A particle in a polyiamond of 39 triangles

·· ·· ▼A ▲B ▼C ▲D ·· ▲E ·· ··
·· ·· ▲F ▼G ▲H ▼I ▲J ▼K ▲L ··
·· ▲M ▼N ▲O ▼P ▲Q ▼R ▲S ▼T ▲U
▲V ▼W ▲X ▼Y ▲Z ▼a ▲b ▼c ▲d ··
·· ·· ▼e ▲f ▼g ▲h ▼i ▲j ▼k ··
·· ·· ·· ·· ·· ▼l ·· ▼m ·· ··

These equilateral triangles of side 1 are joined along their common edges. Bound the lowest eigenvalue λ₁ of the continuum −∇² with hard walls. Is the uncorrected Crouzeix–Raviart level a lower bound?

Bounds are rounded outwards (lower ones down, upper ones up), and the tabulated levels μ are rounded down. Gaps and percentages come from the printed numbers.

The area is 39√3/4, so Faber–Krahn gives λ₁ ≥ 1.075. Along the three lattice directions, chord lengths ℓ are at most (6, 5, 5) in Q and a; (5, 5, 5) in R; (6, 5, 4) in P and b. Each chord costs at least π²/ℓ², |∇ψ|² is 2/3 of the three squared derivatives' sum, and no triangle, listed or not, has a smaller Σ1/ℓ² than the first, so λ₁ ≥ (2π²/3)(1/36 + 1/25 + 1/25) ≥ 0.7091.

Crouzeix–Raviart functions are linear on each triangle and match only at edge midpoints. Their lowest level μ obeys μu = 16u − 4s, where s sums u over the other edges of an edge's two triangles. By Collatz–Wielandt, the largest s/u for any positive u on the 48 inner edges bounds μ from below:

edge | u | s | s/u ≤
AB | 14 | 17 + 33 = 50 | 3.572
BC | 17 | 14 + 33 + 15 = 62 | 3.648
BG | 33 | 14 + 17 + 34 + 57 = 122 | 3.697
CD | 15 | 17 + 37 = 54 | 3.600
DI | 37 | 15 + 63 + 60 = 138 | 3.730
EK | 21 | 49 + 26 = 75 | 3.572
FG | 34 | 33 + 35 + 57 = 125 | 3.677
FN | 35 | 34 + 33 + 62 = 129 | 3.686
GH | 57 | 33 + 34 + 63 + 81 = 211 | 3.702
HI | 63 | 37 + 57 + 81 + 60 = 235 | 3.731
HP | 81 | 57 + 63 + 85 + 96 = 301 | 3.717
IJ | 60 | 37 + 63 + 49 + 74 = 223 | 3.717
JK | 49 | 21 + 60 + 74 + 26 = 181 | 3.694
JR | 74 | 60 + 49 + 92 + 75 = 276 | 3.730
KL | 26 | 21 + 49 + 26 = 96 | 3.693
LT | 26 | 26 + 50 + 21 = 97 | 3.731
MN | 33 | 35 + 23 + 62 = 120 | 3.637
MW | 23 | 33 + 16 + 35 = 84 | 3.653
NO | 62 | 35 + 33 + 85 + 77 = 230 | 3.710
OP | 85 | 81 + 62 + 77 + 96 = 316 | 3.718
OY | 77 | 62 + 85 + 60 + 80 = 287 | 3.728
PQ | 96 | 81 + 85 + 92 + 98 = 356 | 3.709
QR | 92 | 74 + 96 + 98 + 75 = 343 | 3.729
Qa | 98 | 96 + 92 + 90 + 87 = 365 | 3.725
RS | 75 | 74 + 92 + 50 + 63 = 279 | 3.720
ST | 50 | 26 + 75 + 63 + 21 = 185 | 3.700
Sc | 63 | 75 + 50 + 69 + 40 = 234 | 3.715
TU | 21 | 26 + 50 = 76 | 3.620
VW | 16 | 23 + 35 = 58 | 3.625
WX | 35 | 23 + 16 + 60 + 31 = 130 | 3.715
XY | 60 | 77 + 35 + 31 + 80 = 223 | 3.717
Xe | 31 | 35 + 60 + 19 = 114 | 3.678
YZ | 80 | 77 + 60 + 90 + 69 = 296 | 3.700
Za | 90 | 98 + 80 + 69 + 87 = 334 | 3.712
Zg | 69 | 80 + 90 + 37 + 50 = 257 | 3.725
ab | 87 | 98 + 90 + 69 + 67 = 324 | 3.725
bc | 69 | 63 + 87 + 67 + 40 = 257 | 3.725
bi | 67 | 87 + 69 + 50 + 42 = 248 | 3.702
cd | 40 | 63 + 69 + 17 = 149 | 3.725
dk | 17 | 40 + 21 = 61 | 3.589
ef | 19 | 31 + 37 = 68 | 3.579
fg | 37 | 69 + 19 + 50 = 138 | 3.730
gh | 50 | 69 + 37 + 50 + 27 = 183 | 3.660
hi | 50 | 67 + 50 + 27 + 42 = 186 | 3.720
hl | 27 | 50 + 50 = 100 | 3.704
ij | 42 | 67 + 50 + 21 + 17 = 155 | 3.691
jk | 21 | 17 + 42 + 17 = 76 | 3.620
jm | 17 | 42 + 21 = 63 | 3.706

So μ ≥ 16 − 4×97/26 = 14/13, from LT. Liu's bound 1/λ₁ ≤ 1/μ + (0.1893h)² allows for what such functions miss on triangles of side h. With h = 1 it gives λ₁ ≥ 1.036. From above, take a continuous piecewise linear ψ with these values on the lattice with h = 1/2, where dots lie on the wall:

         ·   ·   ·   ·   ·       ·
           ·   2   3   3   ·   ·   ·
             ·   6   8   6   ·   2   ·
           ·   7  11  12  10   7   4   ·
         ·   7  13  17  16  13   9   4   ·
       ·   7  13  18  20  18  14   7   2   ·
     ·   5  11  17  20  20  17  10   ·   ·   ·
   ·   2   7  12  17  18  17  13   6   ·
 ·   ·   ·   6  11  14  14  12   8   3   ·
           ·   4   7   8   8   6   3   ·
             ·   ·   ·   3   ·   2   ·
                       ·   ·   ·   ·
                         ·       ·

With Σψ² = 7130 and Σψψ′ = 19597 over neighbouring pairs, λ₁ ≤ 32(21390 − 19597)/(21390 + 19597) ≤ 1.400. On finer meshes, the same two methods give:

h | edges | μ | lower | upper | gap/upper | time
1/2 | 213 | 1.24371 | 1.230 | 1.391 | 12% | 20 ms
1/4 | 894 | 1.2810 | 1.2773 | 1.3365 | 4.4% | 20 ms
1/8 | 3660 | 1.29599 | 1.2950 | 1.3179 | 1.7% | 70 ms
1/16 | 14808 | 1.30204 | 1.30180 | 1.31092 | 0.70% | 0.9 s (also bounding λ₂ to λ₅)

Given λ₂ ≥ 3.15 from the last mesh, Lehmann–Goerisch with 2965 quartic functions narrows this to 1.306323 ≤ λ₁ ≤ 1.306359.

At h = 1, μ ≈ 1.152. With λ₁ ≈ 1.30634, and from h = 1 to 1/16, μ/λ₁ − 1 is −12%, −4.8%, −1.9%, −0.79% and −0.33%. So μ isn't seen to exceed λ₁ on these meshes, though only Liu's term guarantees a bound. That term accounts for 18% of the slack at h = 1/2 and 5.3% at 1/16.